Young-diagram inequalities for the SU(4) chain of corner-sharing triangular bipyramids

For each n ∈ ℤ, the sites aₙ, bₙ, cₙ and dₙ have four states (colours), P swaps two sites, and

H = Σₙ [P(aₙ, bₙ) + P(aₙ, cₙ) + P(aₙ, dₙ) + P(bₙ, aₙ₊₁) + P(cₙ, aₙ₊₁) + P(dₙ, aₙ₊₁) + P(bₙ, cₙ) + P(bₙ, dₙ) + P(cₙ, dₙ)].

Bound the ground-state energy per cell, e, in exact rationals.

Bounds are rounded outwards (lower ones down, upper ones up). The gap and percentages come from the printed bounds.

Averaged over n, let x = ⟨P(aₙ, bₙ) + P(aₙ, cₙ) + P(aₙ, dₙ) + P(bₙ, aₙ₊₁) + P(cₙ, aₙ₊₁) + P(dₙ, aₙ₊₁)⟩/6 and y = ⟨P(bₙ, cₙ) + P(bₙ, dₙ) + P(cₙ, dₙ)⟩/3, so that e = 6x + 3y. A block here is two groups of sites, with one coupling inside each and one between them. The sum P(A) of all swaps in a group equals Σ(column − row) over the boxes of its Young diagram, which has at most four rows and is written by row lengths. The swaps across are P(A; B) = P(A ∪ B) − P(A) − P(B), and α⊗β → γ gives the diagrams of A, B and A ∪ B. A block's lowest level, averaged over its images under the lattice's symmetries, is a linear inequality on the means, and a linear program combines these.

Single bonds give x ≥ −1 and y ≥ −1, so e ≥ −6 − 3 = −9. Such blocks of three or four gain nothing in x and y alone.

Blocks of five sites:
- 3P(b₁, c₁, d₁; a₁, a₂) + P(b₁, c₁, d₁) is least for [111]⊗[2] → [2111], at 3(−5 + 3 − 1) + (−3) = −12, tied with [21]⊗[11] → [2111], so 6x + y ≥ −4 (the last optimum had −7).
Then e = (6x + y) + 2y ≥ −4 − 2 = −6. An optimal point is x = −1/2, y = −1. Such blocks of six gain nothing in x and y alone.

All two-group blocks of up to six among seven consecutive sites (ordered a₁, b₁, c₁, d₁, a₂, …), with 7 unknowns, stay at −6.

From above, take products of antisymmetrized blocks. A swap is −1 inside one, and between blocks its mean is the chance of equal colours. Periods of 1, 2 and 3 cells were searched.
- Single sites, repeated every cell: give colour 1 to a₁, colour 2 to b₁, colour 3 to c₁ and colour 4 to d₁. Then x = 0 and y = 0, so e ≤ 0.
- Pairs, repeated every cell: antisymmetrize a₁b₁ in colours {1, 2} and c₁d₁ in colours {3, 4}. Then x = (−1 + 4×0 + 1/2)/6 = −1/12 and y = (2×0 − 1)/3 = −1/3, so e ≤ −3/2 = −1.5.
- Up to four sites, repeated every cell: antisymmetrize a₁b₁c₁d₁ in a singlet. Then x = (−3×1 + 3×1/4)/6 = −3/8 and y = −1, so e ≤ −21/4 = −5.25.

Numerically, weighted clusters of 8 sites certify e ≥ −6.00001 (0.4 s for the best cluster tried), and a matrix-product state of bond dimension 32 certifies e ≤ −5.466 (5 s). The gap between the rational bounds −6 and −21/4 is 0.750, about 9.7% of the best upper bound's depth below the infinite-temperature energy of 2.25.

The matrix-product state has x = −0.411 and y = −1.000 (uncertified).

With coupling J on the y bonds, e = 6x + 3Jy. Other blocks then matter too:
- P(b₁, c₁, d₁, b₂, c₂; a₂) is least for [221]⊗[1] → [2211], at −5 + 2 = −3, tied with [311]⊗[1] → [3111], so x ≥ −3/5.

J | optimal x, y | e ≥
0 to 1/3 | −3/5, −2/5 | −18/5 − (6/5)J
1/3 to 4 | −1/2, −1 | −3 − 3J